Handy–Bessis bounds for the potential −0.25r + r⁴ (two dimensions, ℓ = 0)

A particle in two dimensions has H = p² + V(r), with V = −0.25r + r⁴ and ħ = 2m = 1. Its angular momentum is ℓ = 0. Bound the lowest level of this sector, E₀.

Bounds, including derived ones, are rounded outwards (lower ones down, upper ones up). Widths and widening factors come from the printed numbers.

The reduced radial function u obeys −u″ + Uu = Eu, with U = −0.25r⁻² − 0.25r + r⁴, and vanishes at the origin like √r. The lowest state has no node, so μₜ = ∫rᵗ Gu dr, with G = √r, are the moments of a positive measure. For a test function Gh, (H − E)Gh = GR with
  R = −h″ − r⁻¹h′ + (r⁴ − 0.25r − E)h.
At E = E₀, ∫GRu dr = 0. Taking h = rᵗ gives
  μₜ₊₄ − 0.25μₜ₊₁ − Eμₜ − t²μₜ₋₂ = 0
With μ₀ = 1, in terms of E, μ₁, μ₋₁, μ₂ and μ₃,
  μ₄ = E + 0.25μ₁
  μ₅ = Eμ₁ + μ₋₁ + 0.25μ₂
  μ₆ = 4 + Eμ₂ + 0.25μ₃
  μ₇ = (4E + 145μ₁ + 16Eμ₃)/16

Their Hankel matrix must be positive, also when weighted by r⁻¹. For instance,
  μ₂μ₄ − μ₃² = Eμ₂ + 0.25μ₁μ₂ − μ₃² ≥ 0
  μ₃μ₅ − μ₄² = (−16E² − 8Eμ₁ − μ₁² + 16Eμ₁μ₃ + 4μ₂μ₃ + 16μ₃μ₋₁)/16 ≥ 0
Where that fails, some h has R > 0, which the integral above forbids at E₀. At E = −1,
  h = 1
  h′ = 0
  h″ = 0
  R = r⁴ − 0.25r + 1
R is positive for r > 0, with minimum 0.93 at r ≈ 0.397. As h > 0 too, the local energy E + R/h exceeds E, and E₀ > −1 (Barta).
At E = 3,
  h = r⁴ − 7r³ + 15r² − 6r − 7.3
  h′ = 4r³ − 21r² + 30r − 6
  h″ = 12r² − 42r + 30
  R = r⁸ − 7r⁷ + 15r⁶ − 6.25r⁵ − 8.55r⁴ + 17.25r³ − 59.5r² + 82.825r − 38.1 + 6r⁻¹
R is positive for r > 0, with minimum 0.31 at r ≈ 1.40. Here h changes sign at r ≈ 1.75. Kept only where h < 0, so that hR < 0, the test function is a trial state of energy below E, so E₀ < 3.
The table has the best bounds found as more moments are used, each with an exactly checked h. Diagonalization guides the search for E. The interval's width is relative to the first excitation energy in this sector, E₁ − E₀ ≈ 7.11.

moments up to | matrix size | E₀ | width | seconds
r⁴ | 3 | ≥ −0.1 | — | 0.04
r⁶ | 4 | ≥ 0.9 | — | 0.06
r⁸ | 5 | [1.78, 2.8] | 0.14 | 0.07
r¹⁰ | 6 | [2.06, 2.27] | 0.030 | 0.08
r¹² | 7 | [2.141, 2.185] | 0.0062 | 0.1
r¹⁴ | 8 | [2.1590, 2.1674] | 0.0012 | 0.1
r¹⁶ | 9 | [2.1618, 2.1635] | 2.4×10⁻⁴ | 0.1
r²⁰ | 11 | [2.162768, 2.162827] | 8.3×10⁻⁶ | 0.2
r²⁴ | 13 | [2.1628070, 2.16280916] | 3.0×10⁻⁷ | 0.3

With moments up to r¹⁰: leaving out the matrix weighted by r⁻¹ widens the interval to [1.76, 2.7], by a factor of 4.5. Any positive factor may multiply both the measure and the test function, which changes the recursion. With moments up to r¹⁰, and factors scaled to the diagonalized state's size:

factor | E₀ | width
exp(−0.6r) | [1.99, 2.213] | 0.031
exp(−1.4r) | [2.06, 2.27] | 0.030
exp(−3r) | [2.03, 2.30] | 0.038
exp(−0.3r²) | [2.08, 2.178] | 0.014
exp(−0.8r²) | [2.1580, 2.189] | 0.0044
exp(−2r²) | [−1.1, 2.44] | 0.50

With the factor exp(−0.8r²),
  R = −h″ + (3.2r − r⁻¹)h′ + (r⁴ − 2.56r² − 0.25r + 3.2 − E)h
  μₜ₊₄ − 2.56μₜ₊₂ − 0.25μₜ₊₁ + [3.2(t + 1) − E]μₜ − t²μₜ₋₂ = 0
At E = 1.9,
  h = r⁴ − 10r³ + 40r² − 2r + 110
  h′ = 4r³ − 30r² + 80r − 2
  h″ = 12r² − 60r + 80
  R = r⁸ − 10r⁷ + 37.44r⁶ + 23.35r⁵ + 24.2r⁴ − 113.88r³ + 10.9r² + 53.5r − 17 + 2r⁻¹
R is positive for r > 0, with minimum 2.4 at r ≈ 0.785. Also h > 0, so E₀ > 1.9.
At E = 2.2,
  h = r⁴ − 0.3r³ − 2.24r² − 0.1r − 10
  h′ = 4r³ − 0.9r² − 4.48r − 0.1
  h″ = 12r² − 1.8r − 4.48
  R = r⁸ − 0.3r⁷ − 4.8r⁶ + 0.418r⁵ + 9.6094r⁴ − 2.364r³ − 6.951r² + 4.78r − 1.04 + 0.1r⁻¹
R is positive for r > 0, with minimum 0.044 at r ≈ 0.585. Here h changes sign at r ≈ 2.23, so E₀ < 2.2.

moments up to | E₀ with this factor | width | seconds
r⁴ | ≥ 1.2 | — | 0.04
r⁶ | [1.79, 3.1] | 0.18 | 0.06
r⁸ | [2.00, 2.191] | 0.027 | 0.09
r¹⁰ | [2.1580, 2.189] | 0.0044 | 0.09
r¹² | [2.1601, 2.1643] | 5.9×10⁻⁴ | 0.1
r¹⁴ | [2.16248, 2.16301] | 7.5×10⁻⁵ | 0.1
r¹⁶ | [2.162788, 2.16287] | 1.2×10⁻⁵ | 0.2
r²⁰ | [2.16280854, 2.1628100] | 2.1×10⁻⁷ | 0.3

Together, these bounds put E₀ in [2.16280854, 2.16280916].

Let E* be the lowest level for ℓ = 1. With test functions r^(3/2) exp(−0.8r²) h,
  R = −h″ + (3.2r − 3r⁻¹)h′ + (r⁴ − 2.56r² − 0.25r + 6.4 − E)h
  μₜ₊₄ − 2.56μₜ₊₂ − 0.25μₜ₊₁ + [3.2(t + 2) − E]μₜ − t(t + 2)μₜ₋₂ = 0
  μ₄ = −6.4 + E + 0.25μ₁ + 2.56μ₂
  μ₅ = −9.6μ₁ + Eμ₁ + 3μ₋₁ + 0.25μ₂ + 2.56μ₃
  μ₆ = (−20960 + 6400E + 1600μ₁ − 15616μ₂ + 2500Eμ₂ + 625μ₃)/2500
At E = 4.96,
  h = r⁴ − 6r³ + 10r² − 6r + 10
  h′ = 4r³ − 18r² + 20r − 6
  h″ = 12r² − 36r + 20
  R = r⁸ − 6r⁷ + 7.44r⁶ + 9.11r⁵ + 0.14r⁴ − 53.38r³ + 30.3r² + 59.66r − 65.6 + 18r⁻¹
R is positive for r > 0, with minimum 0.34 at r ≈ 1.24. Also h > 0, so E* > 4.96.
At E = 5.3,
  h = r⁴ + 10r³ − 15r² − 4r − 53
  h′ = 4r³ + 30r² − 30r − 4
  h″ = 12r² + 60r − 30
  R = r⁸ + 10r⁷ − 17.56r⁶ − 29.85r⁵ − 3.2r⁴ + 120.99r³ + 0.18r² − 153.95r + 61.7 + 12r⁻¹
R is positive for r > 0, with minimum 0.95 at r ≈ 0.920. Here h changes sign at r ≈ 2.24, so E* < 5.3.
Moments up to r²⁰ put E* in [5.1420155, 5.1420174], and E* − E₀ in [2.97920634, 2.97920886].